Counting the levels of a Martin-type power law for bottomonium

In the continuum in three dimensions, H = −0.2∇² + V(r), in GeV and GeV⁻¹, for two quarks of mass 5, with V(r) = 7r^(1/10) − 8. For E = 0.9, 0.7 and 0.3, limit the number N(ℓ) of levels below E with angular momentum ℓ, and the total Σ(2ℓ + 1)N(ℓ).

Limits and their constants are rounded outwards to the digits shown (lower ones down, upper ones up), before being turned into whole counts. The tables' limits and the percentages come from the printed numbers.

In t = ln r, N(ℓ) counts the levels of −d²/dt² − q below −λ², where λ = ℓ + ½ and q = r²(E − V)/0.2. At E = 0.9, q = 44.5r² − 35r^(21/10), which peaks at r ≈ 6.8 and vanishes at 11.0. As q ≤ 97.32 ≤ 10.5², only ℓ ≤ 9 can count (Hardy). Each nodal interval needs its own share of ∫q₊^p dt, where q₊ = max(q, 0) (Bargmann for p = 1, otherwise Glaser–Martin–Grosse–Thirring):
∫q₊ dt ≈ 129.11, times 1/2, gives N ≤ 64.56/λ
∫q₊² dt ≈ 8537.6, times 3/16, gives N ≤ 1601/λ³
∫q₊⁴ dt ≈ 5.6010×10⁷, times 945/8192, gives N ≤ 6462000/λ⁷
∫√q₊ dt ≈ 19.901, times 2/π, gives N ≤ 12.67, as V is monotonic (Calogero–Cohn)
Solvable wells in t, with y ∝ r^b, give both limits. Morse's c + A(2y − y²) has ⌈(√A − √(λ² − c))/|b| − ½⌉ levels. Pöschl and Teller's c + Ay/(1 + y)² has ⌈(√(A + b²/4) − 2√(λ² − c))/b − ½⌉ levels. A negative count means none. Interval arithmetic proves:
(a) Aimed at ℓ = 0, y = (r/6.8)^(3/2) allows q ≥ −1.14 + 97(2y − y²), so N ≥ ⌈6.065 − 2√(λ² + 1.14)/3⌉.
(b) Aimed at ℓ = 6, y = (r/6)⁴ allows q ≤ 30.56 + 332y/(1 + y)², so N ≤ ⌈4.083 − √(λ² − 30.56)/2⌉ for λ² > 30.56.
(c) Aimed at ℓ = 0, y = r/6.3 allows q ≤ 99(2y − y²), so N ≤ ⌈9.450 − λ⌉.
The table has the three integral limits that depend on λ, which are to be rounded down, and the lettered ones, which are to be rounded up. Then come the range that all the limits prove, Calogero and Cohn's included, and the true N from a validated node count.
ℓ | p=1 | p=2 | p=4 | (a) | (b) | (c) | proved | N
0 | 129.2 | 12900 | 828000000 | 5.27 | none | 8.95 | 6–9 | 6
1 | 43.1 | 475 | 379000 | 4.83 | none | 7.95 | 5–8 | 5
2 | 25.9 | 103 | 10600 | 4.25 | none | 6.95 | 5–7 | 5
3 | 18.5 | 37.4 | 1010 | 3.62 | none | 5.95 | 4–6 | 4
4 | 14.4 | 17.6 | 173 | 2.98 | none | 4.95 | 3–5 | 4
5 | 11.8 | 9.63 | 42.5 | 2.32 | none | 3.95 | 3–4 | 3
6 | 9.94 | 5.83 | 13.2 | 1.67 | 2.38 | 2.95 | 2–3 | 2
7 | 8.61 | 3.80 | 4.85 | 1.01 | 1.55 | 1.95 | 2 | 2
8 | 7.60 | 2.61 | 2.02 | 0.35 | 0.86 | 0.95 | 1 | 1
9 | 6.80 | 1.87 | 0.93 | −0.31 | 0.23 | −0.05 | 0 | 0
The total, 216, is bracketed by 6 + 15 + 25 + 28 + 27 + 33 + 26 + 30 + 17 = 207 and 9 + 24 + 35 + 42 + 45 + 44 + 39 + 30 + 17 = 285. For ℓ ≤ 9, Bargmann alone allows 1226, and all the integrals 543. Numerically, as λ rises from ½, N drops at λ ≈ 1.46, 3.09, 4.66, 6.18, 7.67 and 9.14. These have Σλ ≈ 32.20 and Σλ³ ≈ 1585, which are 50% and 99% of their Lieb–Thirring limits, 64.56 and 1601.

At E = 0.7, q = 43.5r² − 35r^(21/10), which peaks at r ≈ 5.4 and vanishes at 8.79. As q ≤ 60.39 ≤ 8.5², only ℓ ≤ 7 can count. The integrals are about 80.106, 3286.7, 8300800 and 15.676, so N ≤ 40.06/λ, 616.3/λ³, 957600/λ⁷ and 9.98.
(a) Aimed at ℓ = 0, y = (r/5.4)^(3/2) allows q ≥ −0.84 + 61(2y − y²), so N ≥ ⌈4.706 − 2√(λ² + 0.84)/3⌉.
(b) Aimed at ℓ = 5, y = (r/4.9)⁴ allows q ≤ 21.52 + 180y/(1 + y)², so N ≤ ⌈2.892 − √(λ² − 21.52)/2⌉ for λ² > 21.52.
(c) Aimed at ℓ = 0, y = r/5.4 allows q ≤ 61(2y − y²), so N ≤ ⌈7.311 − λ⌉.
ℓ | p=1 | p=2 | p=4 | (a) | (b) | (c) | proved | N
0 | 80.2 | 4940 | 123000000 | 4.009 | none | 6.82 | 5–7 | 5
1 | 26.8 | 183 | 56100 | 3.53 | none | 5.82 | 4–6 | 4
2 | 16.1 | 39.5 | 1570 | 2.93 | none | 4.82 | 3–5 | 4
3 | 11.5 | 14.4 | 149 | 2.29 | none | 3.82 | 3–4 | 3
4 | 8.91 | 6.77 | 25.7 | 1.64 | none | 2.82 | 2–3 | 2
5 | 7.29 | 3.71 | 6.29 | 0.98 | 1.42 | 1.82 | 1–2 | 2
6 | 6.17 | 2.25 | 1.96 | 0.32 | 0.62 | 0.82 | 1 | 1
7 | 5.35 | 1.47 | 0.72 | −0.34 | −0.05 | −0.18 | 0 | 0
The total, 111, is bracketed by 5 + 12 + 15 + 21 + 18 + 11 + 13 = 95 and 7 + 18 + 25 + 28 + 27 + 22 + 13 = 140.

At E = 0.3, q = 41.5r² − 35r^(21/10), which peaks at r ≈ 3.4 and vanishes at 5.49. As q ≤ 22.48 ≤ 5.5², only ℓ ≤ 4 can count. The integrals are about 29.813, 455.23, 159240 and 9.5633, so N ≤ 14.91/λ, 85.36/λ³, 18370/λ⁷ and 6.09.
(a) Aimed at ℓ = 0, y = (r/3.4)^(3/2) allows q ≥ −0.21 + 22(2y − y²), so N ≥ ⌈2.626 − 2√(λ² + 0.21)/3⌉.
(b) Aimed at ℓ = 3, y = (r/3.1)⁴ allows q ≤ 8.41 + 64y/(1 + y)², so N ≤ ⌈1.562 − √(λ² − 8.41)/2⌉ for λ² > 8.41.
(c) Aimed at ℓ = 0, y = r/3.1 allows q ≤ 23(2y − y²), so N ≤ ⌈4.296 − λ⌉.
ℓ | p=1 | p=2 | p=4 | (a) | (b) | (c) | proved | N
0 | 29.9 | 683 | 2360000 | 2.17 | none | 3.80 | 3–4 | 3
1 | 9.94 | 25.3 | 1080 | 1.58 | none | 2.80 | 2–3 | 2
2 | 5.97 | 5.47 | 30.1 | 0.93 | none | 1.80 | 1–2 | 2
3 | 4.26 | 1.991 | 2.86 | 0.27 | 0.59 | 0.80 | 1 | 1
4 | 3.32 | 0.94 | 0.50 | −0.39 | −0.15 | −0.20 | 0 | 0
The total, 26, is bracketed by 3 + 6 + 5 + 7 = 21 and 4 + 9 + 10 + 7 = 30.